Self-gravitating matter in 2D: 11 fermions (8 up, 3 down)

In the 2D continuum, with ħ = G = m = 1, 11 fermions (8 up, 3 down) have H = Σ pᵢ²/2 − Σ 1/rᵢⱼ, with 55 pairs. Bound the lowest energy E at zero total momentum.

Final and intermediate bounds are rounded outwards (lower ones down, upper ones up). Gaps come from the printed bounds.

1. Pairs. Since Σ pᵢ² = Σ (pᵢ − pⱼ)²/11, H is 2/11 of a sum over pairs of −∇² − 11/(2r), whose lowest even and odd levels are −121/4 and −121/36. Ignoring the Pauli principle, E ≥ −10·(121/4) = −302.5.
The swaps of internal states sum to at least the total content (column − row) of the Young diagram with rows 8, 3, which is 28 + 0 = 28. So on average at least 83/2 pairs are odd in space, and E ≥ −(2/11)((27/2)(121/4) + (83/2)(121/36)) = −1793/18 ≥ −99.62.

2. Each particle as a nucleus. Following Lévy-Leblond, H = Σᵢ Σⱼ (pⱼ²/20 − 1/(2rᵢⱼ)) over j ≠ i. For each i the other 10 are independent fermions with levels −5/(4n²), where n = 1/2, 3/2, 5/2, … has 1, 3, 5, … orbitals.
For eight choices of i they fill the shells as 2, 5, 3, and Σ 1/n² = 2/(1/4) + 5/(9/4) + 3/(25/4) = 2408/225.
For three choices of i they fill the shells as 2, 4, 4, and Σ 1/n² = 2/(1/4) + 4/(9/4) + 4/(25/4) = 2344/225.
So E ≥ −(5/4)·(8·(2408/225) + 3·(2344/225)) = −6574/45 ≥ −146.09.

3. A determinant. Fill the unit oscillator's orbitals, labelled by right and left circular quanta: (0,0) (1,0) (0,1) (2,0) (1,1) (0,2) (2,1) (1,2) for spin up; (0,0) (1,0) (0,1) for spin down. The pair distribution follows from the form factors ⟨a|e^(ik·r)|b⟩, quoted without e^(−x/2), where x = k²/2. Each mode contributes the Laguerre polynomial Lₙ(y) on the diagonal, and the squared modulus (m!/n!)y^(n−m)[Lₘ^(n−m)(y)]² between m < n quanta, with y = x/2.
The diagonal form factors sum to 11 − 8x + 7x²/4 − x³/8, whose square is 121 − 176x + 205x²/2 − 123x³/4 + 81x⁴/16 − 7x⁵/16 + x⁶/64.
Exchange removes the sum of all squared moduli, 8 + 11x²/2 − 2x³ + 29x⁴/32 − 5x⁵/32 + x⁶/64 (spin up) and 3 + x² (spin down).
Halving the rest, Σ⟨e^(ik·rᵢⱼ)⟩ = (55 − 88x + 48x² − 115x³/8 + 133x⁴/64 − 9x⁵/64)e^(−x). By Fourier transformation, xʲe^(−x) adds to ⟨rˢ⟩ the Gaussian's value times (−s/2)(1 − s/2)…(j − 1 − s/2).
In Σ⟨1/rᵢⱼ⟩ the powers of x count as 1, 1/2, 3/4, 15/8, … times √(π/2), which gives (55 − 44 + 36 − 1725/64 + 13965/1024 − 8505/2048)·√(π/2) ≥ 37.012.
No particle can lose a quantum, so the centre of mass is in its ground state, and the relative motion has the oscillator energy 16 + 10 = 26, half of it kinetic.
The best dilation gives E ≤ −37.012²/52 ≤ −26.34. Jensen's inequality with Σ⟨rᵢⱼ²⟩ = 286 would have given only −55³/(286·52) ≤ −11.18.

Result: −99.62 ≤ E ≤ −26.34. Relative to the trial state's total binding, 26.34, the gaps are 1048% (pairs), 278% (even and odd pairs) and 455% (Lévy-Leblond). As bosons in one Gaussian, the 11 would reach −(55·√(π/2))²/20 ≤ −237.58, so the Pauli principle costs at least 137.96.

Second case. With ħ = G = m = 1, 11 fermions (7 up, 4 down) have H = Σ pᵢ²/2 − Σ 1/rᵢⱼ, with 55 pairs.

1. Pairs. Since Σ pᵢ² = Σ (pᵢ − pⱼ)²/11, H is 2/11 of a sum over pairs of −∇² − 11/(2r), whose lowest even and odd levels are −121/4 and −121/36. Ignoring the Pauli principle, E ≥ −10·(121/4) = −302.5.
The swaps of internal states sum to at least the total content (column − row) of the Young diagram with rows 7, 4, which is 21 + 2 = 23. So on average at least 39 pairs are odd in space, and E ≥ −(2/11)(16·(121/4) + 39·(121/36)) = −671/6 ≥ −111.84.

2. Each particle as a nucleus. Following Lévy-Leblond, H = Σᵢ Σⱼ (pⱼ²/20 − 1/(2rᵢⱼ)) over j ≠ i. For each i the other 10 are independent fermions with levels −5/(4n²), where n = 1/2, 3/2, 5/2, … has 1, 3, 5, … orbitals.
For seven choices of i they fill the shells as 2, 6, 2, and Σ 1/n² = 2/(1/4) + 6/(9/4) + 2/(25/4) = 824/75.
For four choices of i they fill the shells as 2, 5, 3, and Σ 1/n² = 2/(1/4) + 5/(9/4) + 3/(25/4) = 2408/225.
So E ≥ −(5/4)·(7·(824/75) + 4·(2408/225)) = −6734/45 ≥ −149.65.

3. A determinant. Fill the unit oscillator's orbitals, labelled by right and left circular quanta: (0,0) (1,0) (0,1) (2,0) (1,1) (0,2) (2,1) for spin up; (0,0) (1,0) (0,1) (1,1) for spin down.
The diagonal form factors sum to 11 − 15x/2 + 11x²/8 − x³/16, whose square is 121 − 165x + 173x²/2 − 22x³ + 181x⁴/64 − 11x⁵/64 + x⁶/256.
Exchange removes the sum of all squared moduli, 7 + 15x²/4 − x³/2 + 13x⁴/64 − x⁵/64 + x⁶/256 (spin up) and 4 + x² + x⁴/16 (spin down).
Halving the rest, Σ⟨e^(ik·rᵢⱼ)⟩ = (55 − 165x/2 + 327x²/8 − 43x³/4 + 41x⁴/32 − 5x⁵/64)e^(−x).
In Σ⟨1/rᵢⱼ⟩ the powers of x count as 1, 1/2, 3/4, 15/8, … times √(π/2), which gives (55 − 165/4 + 981/32 − 645/32 + 4305/512 − 4725/2048)·√(π/2) ≥ 38.039.
No particle can lose a quantum, so the centre of mass is in its ground state, and the relative motion has the oscillator energy 15 + 10 = 25, half of it kinetic.
The best dilation gives E ≤ −38.039²/50 ≤ −28.93. Jensen's inequality with Σ⟨rᵢⱼ²⟩ = 275 would have given only −55³/(275·50) = −12.1.

Result: −111.84 ≤ E ≤ −28.93. Relative to the trial state's total binding, 28.93, the gaps are 946% (pairs), 287% (even and odd pairs) and 417% (Lévy-Leblond). As bosons in one Gaussian, the 11 would reach −(55·√(π/2))²/20 ≤ −237.58, so the Pauli principle costs at least 125.74.